The saturation field of the spin-3/2 Heisenberg sawtooth chain with biquadratic exchange

Each cell n ∈ ℤ has spins aₙ and bₙ of length 3/2 (ħ = 1), and

H = H₀ − h Sᶻ_total, with H₀ = Σₙ [aₙ·bₙ + bₙ·aₙ₊₁ + 0.25 aₙ·aₙ₊₁ − 0.1 [(aₙ·bₙ)² + (bₙ·aₙ₊₁)²] − 0.025 (aₙ·aₙ₊₁)²].

Bracket h_sat, the least h at which the polarized state is a ground state.

Bounds and percentage ranges are rounded outwards (lower ends down, upper ends up). Excesses come from the printed numbers.

The polarized state has ⟨H₀⟩ = 2 × 9/4 + 0.25 × 9/4 − 2 × 0.1 × 81/16 − 0.025 × 81/16 = 2511/640 per cell. A magnon (one spin lowered by a step) of momentum k costs an eigenvalue of h + T, where the Hermitian matrix T has

T_aa = −3.1875 + 0.6375 cos k, T_bb = −2.55, T_ab = 1.275 (1 + e^(−ik)).

With u = cos k, det(h + T) = h² + 0.6375uh − 5.7375h − (7803/1600)u + 7803/1600. This is h(h − 5.1) at k = 0 and (h − 2.55)(h − 3.825) at k = π. Over all k, the largest root in h occurs at k = 0. Below it a magnon lowers the energy, so h_sat ≥ h₁ = 5.1, where det(h + T) = −(2601/1600)(u − 1).

N magnons that change H₀ by E prove h_sat ≥ −E/N. A site named twice is lowered twice. On Bloch sums of the magnon pairs a₁a₁, a₁b₁, b₁b₁ and b₁a₂ with momentum 0, H₀ changes by [[−7.275, 1.05√3, −0.6, 1.05√3], [1.05√3, −5.2875, 1.05√3, 0.31875], [−0.6, 1.05√3, −5.7, 1.05√3], [1.05√3, 0.31875, 1.05√3, −5.2875]], with lowest level at most −9.9157, so h_sat ≥ 4.9578, not yet above h₁. Each row below limits the span from the first magnon to the last, in sites ordered a₁, b₁, a₂, …, which cramps the larger N.

N | greatest span | states | momentum | mean span | h_sat ≥ | above h₁?
2 | 48 | 98 | 0 | 1.2 | 5.1744 | yes
3 | 24 | 650 | 0 | 8.9 | 5.1501 | yes
4 | 12 | 908 | 0 | 7.4 | 5.1497 | yes
5 | 8 | 956 | 0 | 5.9 | 5.0449 | no
6 | 6 | 784 | 0 | 4.9 | 4.8190 | no

The two magnons favour a₁a₁ (24%), a₁b₁ (17%) and b₁a₂ (17%), with the rest spread over other configurations.

From above, H is the sum of the translates of

K = a₁·b₁ + b₁·a₂ + (1/4) a₁·a₂ − (1/10) [(a₁·b₁)² + (b₁·a₂)²] − (1/40) (a₁·a₂)² − h[(1/2) (aᶻ₁ + aᶻ₂) + bᶻ₁],

whose polarized state lies below all its states with 1, 2, 3 and 4 magnons beyond h ≈ 5.100, 5.257, 4.937 and 4.410 respectively (no larger number needs more than the highest of these), so h_sat ≤ 5.257. Longer runs of sites, and added terms that cancel between translates, give these upper bounds:

best cluster tried of each length | equal shares | best terms added | excess over 5.1744 | time
a₁b₁a₂ | 5.257 | 5.257 | 1.6% | 0.06 s
a₁…b₂ | 7.169 | 5.225 | 0.98% | 0.2 s
b₁…b₃ | 5.954 | 5.209 | 0.67% | 2 s

So 5.1744 ≤ h_sat ≤ 5.209, which exceeds h₁ by 1.4 to 2.2%. The lower bound comes from the row with N = 2 and greatest span 48, and the upper from the row b₁…b₃, by separate certificates that are not printed.

With coupling g on (aₙ·aₙ₊₁)², and 2, 3 and 4 magnons kept within spans of only 32, 16 and 10 sites, which can understate or hide their binding:

g | h₁ | reached at | from 2 to 4 magnons | best upper bound on b₁…b₃
−0.0125 | 5.1 | k = 0 | 5.1745 (N = 2) | 5.2068
−0.0375 | 5.1 | k = 0 | 5.1745 (N = 2) | 5.2099
−0.05 | 5.1 | k = 0 | 5.1748 (N = 2) | 5.2115
−0.075 | 5.1 | k = 0 | 5.1759 (N = 2) | 5.2151
−0.1 | 5.1 | k = 0 | 5.1776 (N = 2) | 5.2192